A two-dimensional donor in a magnetic field, with a flux line: moment bounds

In effective atomic units H = ½(p + A)² − 1/r in the continuum plane, with A_φ = ½r + 0.25/r and no spin. Enclose E, the lowest level that goes as e^(imφ) with m = −3 and vanishes at the origin.

Bounds are rounded outwards (lower ones down, upper ones up). Gaps and percentages come from the printed numbers.

The radial potential is 3.78125/r² − 1/r − 1.375 + 0.125r². Without the charge, the lowest radial function is g = r^(11/4) exp(−0.25r²), at 0.5. Write E = 0.5 − b. Then b > 0, and dropping the r² term gives b ≤ 2599/1352.

The true radial function ψ is positive, so μⱼ = ∫rʲgψ dr are moments of a positive measure. Testing the equation against rʲg gives (b + ½j)μⱼ₊₁ = μⱼ + ½j(j + 11/2)μⱼ₋₁. From μ₀ = 1,
  μ₁ = 1/b
  μ₂ = (μ₁ + (13/4)μ₀)/(b + 0.5) = (4 + 13b)/[2b(1 + 2b)]
  μ₃ = (μ₂ + (15/2)μ₁)/(b + 1) = (19 + 43b)/[2b(1 + 2b)(1 + b)]
  μ₄ = (μ₃ + (51/4)μ₂)/(b + 1.5) = (280 + 1039b + 663b²)/[4b(1 + 2b)(1 + b)(3 + 2b)]
  μ₅ = (μ₄ + 19μ₃)/(b + 2) = (2446 + 7385b + 3931b²)/[4b(1 + 2b)(1 + b)(3 + 2b)(2 + b)]
  μ₆ = (μ₅ + (105/4)μ₄)/(b + 2.5) = (68584 + 277130b + 264049b² + 69615b³)/[8b(1 + 2b)(1 + b)(3 + 2b)(2 + b)(5 + 2b)]

So every Hankel determinant of the moments is positive. Each is cleared of positive factors here, and solved within the interval left so far.
  μ₀μ₂ − μ₁²: −2 + 13b² > 0, so b ≥ 0.39223.
  μ₁μ₃ − μ₂²: 22 + 42b − 101b² − 169b³ > 0, so b ≤ 0.48116.
  3×3, from μ₀ to μ₄: 40 + 16b − 838b² − 1305b³ + 2907b⁴ + 6897b⁵ + 3211b⁶ > 0, so b ≥ 0.41946.
  3×3, from μ₁ to μ₅: 3268 + 32924b + 102630b² + 9827b³ − 542112b⁴ − 1048254b⁵ − 743714b⁶ − 181337b⁷ > 0, so b ≤ 0.42319.
  4×4, from μ₀ to μ₆: 116560 + 1722144b + 7618712b² + 3025592b³ − 68993896b⁴ − 193420032b⁵ − 87984215b⁶ + 485639318b⁷ + 1100470123b⁸ + 1098499140b⁹ + 591667527b¹⁰ + 166505742b¹¹ + 19160037b¹² > 0, so b ≥ 0.42113.

To illustrate, take b a little off the final result. At b = 0.418, μ₁ to μ₄ are 2.39234, 6.14634, 16.9880 and 49.7153, and the matrix from μ₀ has pivots 1.00, 0.423 and −0.39. At b = 0.425, μ₁ to μ₅ are 2.35294, 6.05723, 16.6346, 48.7607 and 150.440, and the matrix from μ₁ has pivots 2.35, 1.04 and −1.0. So both are excluded.

Exact root isolation continues this, with abs(b) taken at the last upper bound:
last moment | degree in b | b ≥ | b ≤ | gap/abs(b) | seconds
μ₂ | 2 | 0.3 | 2.0 | 4.0 | <0.001
μ₃ | 3 | 0.392 | 0.482 | 0.21 | 0.001
μ₄ | 6 | 0.419 | 0.482 | 0.15 | 0.003
μ₅ | 7 | 0.4194 | 0.4232 | 0.0090 | 0.003
μ₆ | 12 | 0.4211 | 0.4232 | 0.0050 | 0.006
μ₇ | 14 | 0.42113 | 0.42134 | 5.0e-4 | 0.008
μ₈ | 20 | 0.421234 | 0.421332 | 2.3e-4 | 0.01
μ₉ | 22 | 0.421234 | 0.421247 | 3.1e-5 | 0.02
μ₁₀ | 30 | 0.4212407 | 0.4212461 | 1.3e-5 | 0.04
μ₁₁ | 33 | 0.42124078 | 0.42124151 | 1.7e-6 | 0.04
μ₁₂ | 42 | 0.42124119 | 0.42124151 | 7.6e-7 | 0.1
So 0.07875849 ≤ E ≤ 0.07875881. First-order theory gives b ≈ √0.5·Γ(13/4)/Γ(15/4) ≈ 0.4076, which understates the binding by 3.2%.